The first gap of a non-separable two-dimensional optical lattice, without searching the zone

An atom in the infinite continuum has H = −(∂x² + 2∂y²) + V, of period 2π in each coordinate, with

V = −0.6 C₁ − 0.5 C₂ − 0.6 C₃
C₁ = cos x
C₂ = cos y
C₃ = cos 2x cos y

All quantities are dimensionless, and Eₙ(k) is the nth Bloch level. Bound Δ = min E₂(k) − max E₁(k).

Bounds are rounded outwards (lower ones down, upper ones up). Percentages and bounds on Δ come from the printed numbers.

First compare with separable potentials. For factors in [−1, 1], a product falls short of 1 by at most the sum of their shortfalls, and is at most the mean of their squares. Both bounds are exact at the origin:

−1 + cos 2x + cos y ≤ C₃ ≤ 1/2 + (1/4) cos 4x + (1/4) cos 2y
V ≥ V₋ = −0.3 − 0.6 cos x − 0.15 cos 4x − 0.5 cos y − 0.15 cos 2y
V ≤ V₊ = 0.6 − 0.6 cos x − 0.6 cos 2x − 1.1 cos y

Their bands are sums of one-dimensional bands, whose edges are periodic or antiperiodic levels. Leaving out the constants:

axis | V₋: band 1 starts above | V₋: band 2 starts above | V₊: band 1 ends below
x | −0.160 | 0.497 | −0.218
y | −0.066 | 0.741 | −0.115

So E₁ ≤ 0.6 − 0.218 − 0.115 = 0.267 and, exciting along x, E₂ ≥ −0.3 + 0.497 − 0.066 = 0.131. These bounds overlap, so they don't decide whether there is a gap.

Next put walls at x, y = ±π. Every Bloch state is allowed by free (Neumann) walls, and every state within hard (Dirichlet) walls obeys any Bloch condition. So at all k, E₂ is at least the second free level N₂, and E₁ at most the first hard level D₁. The box's states separate by parity. Term by term, V ≥ v = −(0.6×1 + 0.5×1 + 0.6×1) = −1.7.

The factor cosⁿ(x/2) vanishes on the walls, and has ⟨−∂x²⟩ = n²/(8n − 4) and ⟨cos hx⟩ = n!²/[(n − h)!(n + h)!]. The product with n = 2 and 1 has kinetic energy 1/3 + 1/2, and ⟨C₁⟩ = 2/3, ⟨C₂⟩ = 1/2 and ⟨C₃⟩ = 1/12. So D₁ ≤ 0.134.

N₂ is the least of the second all-even free level and the other parities' lowest ones. To see how one is bounded, take the lowest that is odd only in x.

function | kinetic energy t | mean square
f₁ = sin(x/2) | 0.25 | 1/2
f₂ = sin(3x/2) | 2.25 | 1/2
f₃ = sin(x/2) cos y | 2.25 | 1/4
f₄ = sin(3x/2) cos y | 4.25 | 1/4
f₅ = sin(5x/2) | 6.25 | 1/2
f₆ = sin(5x/2) cos y | 8.25 | 1/4
f₇ = sin(x/2) cos 2y | 8.25 | 1/4
f₈ = sin(3x/2) cos 2y | 10.25 | 1/4
f₉ = sin(5x/2) cos 2y | 14.25 | 1/4

C₁f₁ = −(1/2) f₁ + (1/2) f₂
C₂f₁ = f₃
C₃f₁ = −(1/2) f₄ + (1/2) f₆
Vf₁ = 0.3 f₁ − 0.3 f₂ − 0.5 f₃ + 0.3 f₄ − 0.3 f₆
C₁f₃ = −(1/2) f₃ + (1/2) f₄
C₂f₃ = (1/2) f₁ + (1/2) f₇
C₃f₃ = −(1/4) f₂ + (1/4) f₅ − (1/4) f₈ + (1/4) f₉
Vf₃ = −0.25 f₁ + 0.15 f₂ + 0.3 f₃ − 0.3 f₄ − 0.15 f₅ − 0.25 f₇ + 0.15 f₈ − 0.15 f₉

Orthogonal to f₁ and f₃, H ≥ t + v ≥ 2.25 − 1.7 = 0.55. So E = 0.23 is a lower bound if the Schur complement of H − E on f₁ and f₃ is nonnegative. Each other function lowers that by at most the product of its couplings over t + v − E, which leaves 1/2 × [[a, b], [b, c]], with
a = 0.32 − 0.09/0.32 − 0.045/2.32 − 0.045/6.32 ≥ 0.012
c = 1.16 − 0.0225/0.32 − 0.045/2.32 − 0.0225/4.32 − 0.03125/6.32 − 0.01125/8.32 − 0.01125/12.32 ≥ 1.057
|b| = |−0.25 + 0.045/0.32 + 0.045/2.32| ≤ 0.09
As a > 0 and ac ≥ b², this level is at least 0.23. That is above the 0.131 from V₋.

In large bases of sines and cosines, Ritz's method and a Schur complement, with V ≥ −1.7 on the omitted functions, give:

walls | first function | its energy | lowest level | second level
free | 1 | 0 | [−0.251, −0.250] | [0.986, 0.987]
free | sin(y/2) | 0.75 | [0.583, 0.584] | –
free | sin(x/2) | 0.55 | [0.44108, 0.44109] | –
free | sin(x/2) sin(y/2) | 1.3 | [1.173, 1.174] | –
hard | cos(x/2) cos(y/2) | 0.2 | [0.08103, 0.08104] | –

So N₂ ≥ 0.44108, from the sin(x/2) level, D₁ ≤ 0.08104, and Δ ≥ 0.36004. Conversely, E₂ ≤ 0.44109 at k = (1/2, 0) and E₁ ≥ 0.08103 at (1/2, 1/2), so Δ ≤ 0.36006. Reflected in the walls, a box's states are Bloch states, and here the walls lose nothing within the precision. Smaller bases, with at least one function for each level, fall short of that upper bound on Δ as follows.

kinetic energy up to | free functions | N₂ ≥ | D₁ ≤ | Δ ≥ | relative shortfall | time
1 | 5 | −0.37 | 0.21 | −0.58 | 261% | 9 ms
2.5 | 9 | 0.43 | 0.21 | 0.22 | 39% | 14 ms
5 | 16 | 0.439 | 0.098 | 0.341 | 5.3% | 9 ms
10 | 28 | 0.4410 | 0.0839 | 0.3571 | 0.82% | 9 ms
20 | 51 | 0.44108 | 0.08105 | 0.36003 | 0.0083% | 9 ms

Moving one pair of walls to 0 and 2π gives N₂ ≥ −0.187 and D₁ ≤ 0.764 for x; N₂ ≥ 0.024 and D₁ ≤ 0.663 for y. Each of these fails to separate the bands.